Ground-state bootstrap of a double well coupled to two harmonic modes

On the whole of ℝ³, with ħ = 1, H = ½(p_x² + p_y² + p_z²) + V and
  V = 0.25(x² − 1)² + 0.5(y − x/2)² + (z − x²)².
Bound the ground energy E₀ on both sides.

Bounds, including derived ones, are rounded outwards (lower ones down, upper ones up). Widths, growth factors and percentages come from the printed numbers, and keep two significant digits.

Expanded, V = 1.25x⁴ − 2x²z − 0.375x² − 0.5xy + 0.5y² + z² + 0.25. The ground state is invariant under (x, y) → (−x, −y). The partial derivatives of V are
  V_x = 5x³ − 4xz − 0.75x − 0.5y
  V_y = −0.5x + y
  V_z = −2x² + 2z
Stationarity, ⟨[H, O]⟩ = 0, gives
  O = xp_x: ⟨p_x²⟩ = 5⟨x⁴⟩ − 4⟨x²z⟩ − 0.75⟨x²⟩ − 0.5⟨xy⟩
  O = yp_y: ⟨p_y²⟩ = −0.5⟨xy⟩ + ⟨y²⟩
  O = zp_z: ⟨p_z²⟩ = −2⟨x²z⟩ + 2⟨z²⟩
  O = p_z: −2⟨x²⟩ + 2⟨z⟩ = 0
  O = xp_y − yp_x: −5⟨x³y⟩ + 4⟨xyz⟩ − 0.5⟨x²⟩ + 1.75⟨xy⟩ + 0.5⟨y²⟩ = 0
So E₀ = ⟨ε⟩, with ε = 3.75x⁴ − 5x²z − 0.75x² − xy + y² + 2z² + 0.25.

Every state has ⟨O†O⟩ ≥ 0, and the ground state also has ⟨O†[H, O]⟩ ≥ 0, as O cannot lower its energy. For O = ∂_x + W, with a polynomial W, these are ⟨P⟩ ≥ 0 and ⟨N⟩ ≥ 0, where
  P = xV_x + W² − W_x, N = ½V_xx − 2WV_x + 0.5|∇W|², and likewise in the other variables.

From below:
  O = ∂_x + 0.5x − 0.3y: P₁ = 5x⁴ − 4x²z − 0.5x² − 0.8xy + 0.09y² − 0.5
  O = ∂_y − 0.3x + 0.9y: P₂ = 0.09x² − 1.04xy + 1.81y² − 0.9
  O = ∂_z + 1.4z − 1.4x²: P₃ = 1.96x⁴ − 5.92x²z + 3.96z² − 1.4
  ε − 0.5P₁ − 0.5P₂ − 0.5P₃ = 0.27x⁴ − 0.04x²z − 0.545x² − 0.08xy + 0.05y² + 0.02z² + 1.65
This equals 1.3 + Σ vᵀGv, where the positive pivots of G's Gaussian elimination show that it is a sum of squares:
  v = (z, x², 1), G = [0.02, −0.02, 0; −0.02, 0.27, −0.29; 0, −0.29, 0.35], pivots ≈ 0.020, 0.25, 0.014
  v = (y, x), G = [0.05, −0.04; −0.04, 0.035], pivots ≈ 0.050, 0.0030
Hence E₀ ≥ 1.3.

Give weight 1 to x and weight 2 to y, z and each momentum. Both conditions, for all O up to a total weight, and stationarity, for products of two such O, form a semidefinite program in the moments. Its least and greatest ⟨H⟩ bound E₀, and its duals are checked exactly. The width between the bounds is relative to the zero-point energy, E₀ − min V ≈ 1.89.

constraints | free moments | lower | upper | width | seconds
⟨V⟩ with position moments only | 7 | 0 | none | — | 0.02
weight 2, without ⟨O†[H, O]⟩ ≥ 0 | 6 | 1.36 | none | — | 0.02
weight 2 (8 operators) | 6 | 1.36 | 2.72 | 0.72 | 0.04
weight 3 (14 operators) | 15 | 1.8783 | 1.99 | 0.059 | 0.06
weight 4 (35 operators) | 33 | 1.88581 | 1.88609 | 1.5×10⁻⁴ | 0.3
weight 5 (56 operators) | 71 | 1.8859300 | 1.8859362 | 3.3×10⁻⁶ | 1
weight 6 (112 operators) | 117 | 1.88593310 | 1.88593311 | 5.3×10⁻⁹ | 11

Trial states give E₀ ≤ 1.974 (Hartree product) and E₀ ≤ 1.88593330 (24 oscillator states a variable). The bootstrap's upper bound passes the first at weight 4.

With constraints left out at weight 4, each bound's distance from the opposite end of the best interval, [1.88593310, 1.88593311], grows by the factor in brackets:

restriction | lower | upper
no product of two momenta | 1.8848 (×9.2) | 1.8874 (×9.3)
no O above weight 2 mixes variables | 1.847 (×320) | 2.05 (×1000)
⟨O†O⟩ only without momenta | 1.54 (×2800) | 1.8903 (×28)
no O of weight 4 acts on x | 1.8803 (×46) | 1.920 (×220)
no O of weight 4 acts on z | 1.88501 (×7.5) | 1.8910 (×32)

The same constraints bound other means. The further columns are uncertified.

mean of | certified at weight 4 | a loose optimum at weight 2, without ⟨O†[H, O]⟩ ≥ 0 | Hartree product state
z | [0.42043, 0.42127] | 1.16 | 0.35
x² | [0.42043, 0.42127] | 1.16 | 0.35
y² | [0.53791, 0.53807] | 0.68 | 0.50
z² | [0.59658, 0.59704] | 1.71 | 0.47
xy | [0.10123, 0.10159] | 0.41 | 0 within 10⁻⁴
y²z² | [0.33505, 0.33545] | not fixed | 0.24
x²z² | [0.37285, 0.37383] | not fixed | 0.16
x⁴ | [0.44823, 0.44880] | 1.35 | 0.30
p_x² | [0.78754, 0.78805] | 0.27 | 0.78

The covariance of x and y is in [0.10123, 0.10159], so they are correlated. A Gaussian with variances 0.31, 0.5 and 0.35, centred at (0, 0, 0.31), gives E₀ ≤ 2.009, above the best upper bound by 6.5% of the zero-point energy. The harmonic approximation min V + ½Σω, with min V ≈ 0 and ω ≈ 0.57, 1.02, 3.45, gives 2.52, which is provably too high.